The equation of state of the attractive Hubbard model on the square lattice

Spin-½ electrons move on an infinite two-dimensional lattice. The bond vectors, in the lattice basis, are (1,0), (0,1). Each site has four bonds.

  H = −Σ_bonds t T_ij + Σ_sites U d_i,

with T_ij = Σ_σ (c†_iσ c_jσ + h.c.), n_i = n_i↑ + n_i↓ and d_i = n_i↑ n_i↓. Here t = 1 and U = −2. Let e(n) be the ground-state energy per site at n electrons per site. What do bounds on it prove about the chemical potential, the charge gap at n = 1 and phase separation?

Bounds are rounded outwards (lower ones down, upper ones up), and the lines' intercepts down; a tiny safety margin can shift even round values. Percentages come from the printed numbers.

Lower bounds come from Anderson's argument. In a symmetry-averaged state equivalent terms have equal means, so one cell of H − μ Σ n_i has the same mean as any cluster operator h with the same total coefficient for each type of term. That mean is at least the lowest level of h over all particle numbers. The coefficients are optimized on the sites 00 01 10 11, and then on 00 01 02 10 11 12 20 21, there with T_ij and S_i·S_j allowed on further pairs (S_i the spin at i), in 11 s a point. Sites are named by position, so 10 is the site at (1,0). Upper bounds are from mean-field states or strips in matrix-product states of bond dimension up to 64. The gap between the two is given relative to the energy that the upper bound gains over uncorrelated sites, filled at random so as to minimize just the on-site terms.

At n = 1, with sites numbered from 1 as listed, the coefficients on four sites, at μ = −0.954, round to
  h = −2(T_12 + T_13 + T_24 + T_34)/4 − 2(d_1 + d_2 + d_3 + d_4)/4 + 0.954(n_1 + n_2 + n_3 + n_4)/4.
With 0, 1, 2, … electrons the lowest levels are about 0.00, −0.76, −1.669, −1.56, −1.716, −1.58, −1.715, −0.83, −0.09. The proved minimum gives e ≥ −1.7165 − 0.954 ≥ −2.671.

The table's other lower bounds, including all those on 8 sites, come from separate certificates that are not shown. Unless stated otherwise, what follows uses the better lower bound in each row. Each certificate holds at every density, as a line of slope μ below e(n).
n | lower bound, 4 sites | lower bound, 8 sites | upper bound | uncorrelated sites | gap | the better bound's line
1/4 | −1.074 | −1.039 | −0.847 | −0.250 | 32% | −0.031 − 4.032n
1/3 | −1.432 | −1.258 | −1.069 | −0.333 | 26% | −0.427 − 2.494n
1/2 | −2.147 | −1.648 | −1.439 | −0.500 | 22% | −0.543 − 2.21n
2/3 | −2.322 | −1.995 | −1.727 | −0.667 | 25% | −0.703 − 1.939n
3/4 | −2.409 | −2.134 | −1.847 | −0.750 | 26% | −1.106 − 1.371n
1 | −2.671 | −2.409 | −2.138 | −1.000 | 24% | −1.409 − n
5/4 | −2.909 | −2.634 | −2.347 | −1.250 | 26% | −1.847 − 0.63n
Exactly, e(0) = 0 and e(2) = −2.

Since e is convex, its slopes on either side of n lie between those of any chords to a lower and a higher density. The best chords give:
  n = 1/4: μ ≥ (−1.039 − 0)/0.25 ≥ −4.16 and μ ≤ (−1.727 + 1.039)/(5/12) ≤ −1.65
  n = 1/3: μ ≥ (−1.258 − 0)/(1/3) ≥ −3.78 and μ ≤ (−1.847 + 1.258)/(5/12) ≤ −1.41
  n = 1/2: μ ≥ (−1.648 + 0.847)/0.25 ≥ −3.21 and μ ≤ (−2.138 + 1.648)/0.5 ≤ −0.98
  n = 2/3: μ ≥ (−1.995 + 0.847)/(5/12) ≥ −2.76 and μ ≤ (−2.347 + 1.995)/(7/12) ≤ −0.60
  n = 3/4: μ ≥ (−2.134 + 1.069)/(5/12) ≥ −2.56 and μ ≤ (−2.347 + 2.134)/0.5 ≤ −0.42
  n = 1: μ ≥ (−2.409 + 1.439)/0.5 ≥ −1.94 and μ ≤ (−2.347 + 2.409)/0.25 ≤ 0.25
  n = 5/4: μ ≥ (−2.634 + 1.727)/(7/12) ≥ −1.56 and μ ≤ (−2 + 2.634)/0.75 ≤ 0.85
The charge gap at n = 1, the jump of the slope, is at most 0.25 + 1.94 = 2.19. Chords cannot show that it is positive.

If two densities coexist, e is linear between them. That rules out these pairs, and any that enclose them:
  0 and 1/2: mixed with weights 1/2 and 1/2, they have energy at least −0.824, but e(1/4) ≤ −0.847;
  1/4 and 5/4: mixed with weights 7/12 and 5/12, they have energy at least −1.704, but e(2/3) ≤ −1.727;
  1 and 2: mixed with weights 3/4 and 1/4, they have energy at least −2.307, but e(5/4) ≤ −2.347.

At a given μ the density minimizes e − μn. A line a + sn and a trial value Φ of e − μn then require a + (s − μ)n ≤ Φ.
  At μ = −3.4 the state with n = 0 reaches 0.000, so n ≤ (0.000 + 0.543)/(−2.21 + 3.4) ≤ 0.46.
  At μ = −2.7 the state with n = 1/4 reaches −0.172, so n ≥ (−0.172 + 0.031)/(−4.032 + 2.7) ≥ 0.10 and n ≤ (−0.172 + 0.703)/(−1.939 + 2.7) ≤ 0.70.
  At μ = −2 the state with n = 1/2 reaches −0.439, so n ≥ (−0.439 + 0.031)/(−4.032 + 2) ≥ 0.20 and n ≤ (−0.439 + 1.409)/(−1 + 2) ≤ 0.97.
  At μ = −1.3 the state with n = 3/4 reaches −0.872, so n ≥ (−0.872 + 0.427)/(−2.494 + 1.3) ≥ 0.37 and n ≤ (−0.872 + 1.847)/(−0.63 + 1.3) ≤ 1.46.